Is there a gap in a qutrit chain with the moves 001 ↔ 100 and 201 ↔ 210?

Each site of an infinite chain has the states |0⟩, |1⟩, |2⟩, and H = Σhᵢ, where hᵢ acts on 3 consecutive sites as P₁ + P₂, with orthogonal projectors on
P₁: |001⟩ − |100⟩
P₂: |201⟩ − |210⟩
Bound Δ, the infimum of the positive spectrum over all finite defects and domain walls between zero-energy states.

Lower bounds on the levels εₘ are rounded down.

The moves conserve the counts N(1) and N(2). Up to period 3, the repeating patterns on which no term acts are 0, 1, 2, 01, 02, 12, 002, 011, 022, 112 and 122.

On 4 sites, h₁+h₂ splits the strings on which it acts into connected classes:
0001 0100 (and 7 more with this spectrum): [[1,−1], [−1,1]]/2, eigenvalues 0, 1
0011 1001 1100 (and 1 more with this spectrum): [[1,−1,0], [−1,2,−1], [0,−1,1]]/2, eigenvalues 0, 1/2, 3/2

On 5 sites, h₁+h₂+h₃ has these classes:
00001 00100 10000 (and 8 more with this spectrum): [[1,−1,0], [−1,2,−1], [0,−1,1]]/2, eigenvalues 0, 1/2, 3/2
00010 01000 (and 26 more with this spectrum): [[1,−1], [−1,1]]/2, eigenvalues 0, 1
00111 10011 11001 11100 (and 1 more with this spectrum): [[1,−1,0,0], [−1,2,−1,0], [0,−1,2,−1], [0,0,−1,1]]/2, characteristic polynomial x(x − 1)(2x² − 4x + 1), eigenvalues 0, (2 − √2)/2, 1, (2 + √2)/2
20011 20101 21001 21100: [[1,0,−1,0], [0,1,−1,0], [−1,−1,3,−1], [0,0,−1,1]]/2, eigenvalues 0, 1/2 (×2), 2

Lower bounds. Let εₘ be the least nonzero level of m consecutive terms with open ends. Terms more than 2 apart commute, so their products are ≥ 0, and ‖h‖ ≤ 1. Squaring the block and adding its translates, as Knabe did, then gives Δ ≥ (mεₘ − 2²)/(m − 2), which no length below makes positive. A semidefinite program also looks for a γ for which H² − γH splits into positive m-term pieces and positive distant products, so Δ ≥ γ.
m | largest matrix | εₘ ≥ | in the class of | unknowns in the program | γ | seconds
3 | 4 | 0.2928 | 00111 | 14 | none | 0.03
4 | 6 | 0.1909 | 001111 | 72 | none | 0.08
5 | 10 | 0.1339 | 0011111 | 325 | none | 0.3
6 | 15 | 0.0990 | 00111111 | – | not run | 0.1

Upper bounds. H maps a finite defect in such patterns only to other shapes and positions of it, and any positive level among these is at least Δ (z is the Bloch phase per step, tried at ±1). A search of hundreds of defects for low levels gave these examples:
- …222 0 111… and …222 10 111… form a closed class, which stays in place. On it 2H = [[1,−1], [−1,1]]. Here there is 1 zero mode, and the next level is 1.
- …222 001 222…, …222 100 222… and …222 010 222… form a closed class, which stays in place. On it 2H = [[1,−1,0], [−1,2,−1], [0,−1,1]]. Here there is 1 zero mode, and the next level is 1/2.
- …000 1 000… only hops, in steps of 2. On it 2H = 2 − z − z⁻¹. Its rank is 0 at z = 1 but 1 at z = −1. So a band rises continuously from zero, as about 2.0 times the squared change in wave number.

Hence Δ = 0, and no block of any length could give a positive bound.